The ⁵I terms of f⁶ with contact repulsion: a test of Hund's first rule by pair counting

Six spin-½ fermions occupy the 14 states of one l = 3 shell, without spin–orbit coupling. With n_λ the number of pairs of orbital angular momentum λ,
H = 100 n₀ + 27 n₂ + 18 n₄ + 23 n₆,
scaled and rounded from a contact repulsion. Bound E, the lowest of the two ⁵I terms, and compare it with the term that Hund's rules pick.

Bounds are rounded outwards (lower ones down, upper ones up). Gaps and percentages come from the printed numbers.

Hund's term ⁷F occurs once and contains the determinant with m = 3, 2, 1, 0, −1, −2 up. That has n₁ = 15/7, n₃ = 5 and n₅ = 55/7, so E(⁷F) = 0.

Minimizing ⟨H⟩ over mean n_λ ≥ 0, under conditions that every state obeys, bounds E from below. Of the 15 pairs, spin 2 makes Y = n₁ + n₃ + n₅ = S(S + 1)/2 + 3·6·4/8 = 12 triplets. L = 6 fixes X = 2 n₁ + 6 n₂ + 12 n₃ + 20 n₄ + 30 n₅ + 42 n₆ at 42 + 6·4·12 = 330. So E ≥ 54.0, at n₃ = 5, n₄ = 3 and n₅ = 7. The squares of the charge and spin multipoles of rank k ≤ 6 can't be negative: G_k = 6 + 2 Σ R_k n_λ ≥ 0 and G′_k = 18 + 2 (Σ_(λ odd) − 3 Σ_(λ even)) R_k n_λ ≥ 0, with the 6j symbol R_k = 7(−1)^λ{3 3 λ; 3 3 k}. With v particles unpaired (the seniority), the quasi-spin Casimir gives n₀ = (6 − v)(10 − v)/28. The levels divide into 1 with v = 4 and 1 with v = 6, so n₀ ≤ 3/7.

Each step imposes the violated condition that raises the bound most.
1. G₂ = 6 + (60 n₀ + 45 n₁ + 19 n₂ − 10 n₃ − 30 n₄ − 25 n₅ + 25 n₆)/30 is −4.5 there. Imposing G₂ ≥ 0 gains nothing, but moves the minimum to n₁ = 81/28, n₃ = 1/2, n₄ = 3 and n₅ = 241/28.
2. G₃ = 6 − (6 n₀ + 3 n₁ − n₂ − 3 n₃ − n₄ + 3 n₅ − n₆)/3 is −4 there. Imposing G₃ ≥ 0 gives E ≥ 56.7, at n₁ = 57/28, n₃ = 5/2, n₄ = 27/11, n₅ = 209/28 and n₆ = 6/11.
Now all 12 hold. The linear program's multipliers give a certificate, in which no term after the first is negative in this sector. Using Σ n_λ = 15,
H = 624/11 + (1799/22) n₀ + (92/11) n₂ + (15/11) G₂ + (15/22) G₃ − (203/11) (Y − 12) + (5/44) (X − 330) ≥ 624/11.

The best ⁵I vector in 4 determinants, with n_λ ≈ 1×10⁻⁶, 1.32, 0.46, 4.67, 0.84, 6.01, 1.70, gives E ≤ 66.7. Its excess of 10.0 over 56.7 comes from the certificate's terms (multiplier times value in the unrounded state), led by (92/11)·0.456 for n₂ (38%), (15/11)·2.28 for G₂ (31%) and (15/22)·4.33 for G₃ (30%). The other 1% is rounding. The linear program (1 ms) leaves a gap of 15% of 66.7, that vector's distance to ⁷F. For O cubic in the fermion operators, O†O + OO† ≥ 0 has no three-body part. These T1 and T2 conditions (80 ms) raise the bound to 60.2 (gap 9.7%).
So 60.2 ≤ E − E(⁷F) ≤ 66.7, with the lower bound from the run with T1 and T2, whose own certificate isn't printed. The ⁵I terms obey Hund's first rule, as the sum rules already show.

Lower and upper bounds on the lowest term of each of these types, measured from ⁷F:
term | how many | linear program | + T1, T2 | at most
⁵S | 1 | 89.1 | 93.3 | 99.7
⁵P | 1 | 54.0 | 56.7 | 66.4
⁵D | 3 | 54.0 | 56.8 | 59.6
⁵F | 2 | 54.0 | 57.3 | 63.3
⁵G | 3 | 54.2 | 58.1 | 62.8
⁵H | 2 | 55.3 | 59.0 | 62.0
⁵I | 2 | 56.7 | 60.2 | 66.7
⁵K | 1 | 58.3 | 61.5 | 68.3
⁵L | 1 | 60.1 | 63.1 | 64.4